Sturmian bounds for He₂H₂⁵⁺ as a piece of the diamond lattice

Nuclei 1–4, of charges 1, 2, 2, 1, are fixed at (0,1,0), (1,0,1), (2,1,2) and (3,2,1), in units of 1.2/√3. An electron in ℝ³, at distances r₁, …, r₄ from them, has H = −½Δ − 1/r₁ − 2/r₂ − 2/r₃ − 1/r₄ in atomic units. We enclose its ground energy E.

Bounds are rounded outwards (lower ones down, upper ones up), and the ratios Mv/v up for E's lower bound and down for its upper one. Gaps and percentages of −E come from the printed bounds.

The point group C₂ makes the sites within {1,4} and {2,3} equivalent. The table gives the distances Rᵢⱼ, the potential of the other charges Zⱼ, and ⟨H⟩ (rounded up) in each nucleus's own 1s orbital. Distances, overlaps and matrices are shown rounded, but used unrounded.
site | to 1 | to 2 | to 3 | to 4 | Σ Zⱼ/Rᵢⱼ | 1s energy
1 | 0 | 1.2 | 1.96 | 2.30 | 3.12 | −3.21
2 | 1.2 | 0 | 1.2 | 1.96 | 3.01 | −4.93
Site 2 gives E ≤ −4.93, and merging all 6 units of charge gives E ≥ −18.

In the inner product of −½Δ + k²/2, k/rᵢ = Σₙ Pᵢₙ/n, where Pᵢₙ projects on the n² Sturmians of shell n about site i (hydrogen orbitals, all with exponent k). So H ≥ −k²/2 exactly when K = Σ ZᵢPᵢₙ/n is at most k (Birman–Schwinger). Past shell N, replacing 1/n by 1/(N+1) raises K and gives a lower bound on E, while replacing it by 0 gives an upper bound. As Σₙ Pᵢₙ = 1, either leaves a finite matrix.

For N = 1, K ≤ 3 + ½Σ ZᵢPᵢ₁, and that sum's nonzero eigenvalues are those of Mᵢⱼ = S(Rᵢⱼ)Zⱼ, with the overlap S(R) = (1+kR)e^(−kR). For a positive v, the top one lies between the least and greatest (Mv)ᵢ/vᵢ (Collatz–Wielandt). At k = 4.1, S(1.2) = 0.043, S(1.96) = 0.0029 and S(2.30) = 0.00084. Here are M, with its columns summed over equivalent sites, and a v:
M | 1,4 | 2,3 | v | Mv/v
1 | 1.001 | 0.092 | 1 | 1.094
2 | 0.046 | 2.086 | 1 | 2.133
So K ≤ 3 + 2.133/2 ≤ 4.1, and E ≥ −8.405.
For the upper bound, K ≥ Σ ZᵢPᵢ₁. At k = 2.45, S(1.2) = 0.208, S(1.96) = 0.048 and S(2.30) = 0.024. Here are M, with its columns summed over equivalent sites, and a v:
M | 1,4 | 2,3 | v | Mv/v
1 | 1.024 | 0.512 | 1 | 2.559
2 | 0.256 | 2.417 | 3 | 2.501
So K reaches 2.501 ≥ 2.45, and E ≤ −3.00125.

More shells, with k tuned, give these bounds in interval arithmetic. Only functions invariant under C₂ are needed, as the ground state is positive.
N | functions | tail 6/(N+1) | lower | upper | gap/(−E) | time
1 | 2 | 3 | −8.20 | −3.09 | 94% | 40 ms
2 | 10 | 2 | −6.14 | −4.10 | 38% | 30 ms
3 | 28 | 3/2 | −5.65 | −4.88 | 14% | 40 ms
4 | 60 | 6/5 | −5.53 | −5.21 | 5.9% | 50 ms
6 | 182 | 6/7 | −5.454 | −5.357 | 1.8% | 90 ms
8 | 408 | 2/3 | −5.434 | −5.387 | 0.87% | 0.4 s
12 | 1300 | 6/13 | −5.423 | −5.406 | 0.31% | 4.0 s
13 | 1638 | 3/7 | −5.422 | −5.408 | 0.26% | 7.1 s
From N = 8 to 13 the gap falls like N^−2.5. The upper bound passes site 2's −4.93 by N = 4. An uncertified Ritz calculation in 226 Gaussians gives −5.417.

A cut only misprices the weight beyond it. Here, uncertified, are the N = 13 trial state's weights ⟨Pᵢₙ⟩ in percent, the Gaussians' ⟨1/rᵢ⟩ = −∂E/∂Zᵢ, and the same derivative of the N = 2 lower bound.
site | n=1 | 2 | 3 | 4 | 5 | n>5 | ⟨1/rᵢ⟩ | at N=2
1 | 2.7 | 13.7 | 31.6 | 27.8 | 10.5 | 13.7 | 0.702 | 1.04
2 | 46.2 | 25.8 | 16.3 | 6.1 | 2.0 | 3.6 | 1.54 | 2.05
So ⟨−½Δ⟩ ≈ −5.417 + 2×0.702 + 4×1.54 ≈ 2.1. Cutting only some sites from 8 shells to 2 drops the lower bound from −5.434 to −5.805 for {1,4} (6.9% of −E) and −5.629 for {2,3} (3.6%).

Changing the charge of {1,4}, at N = 8:
charge | E
0.25 | [−4.399, −4.369]
0.5 | [−4.739, −4.703]
0.75 | [−5.084, −5.042]
1 | [−5.434, −5.387]
1.25 | [−5.791, −5.739]
1.5 | [−6.155, −6.099]
E is concave in it, with slope −2⟨1/r₁⟩. So the chords from 1 to 0.25 and 1.5 prove 0.65 ≤ ⟨1/r₁⟩ ≤ 0.768.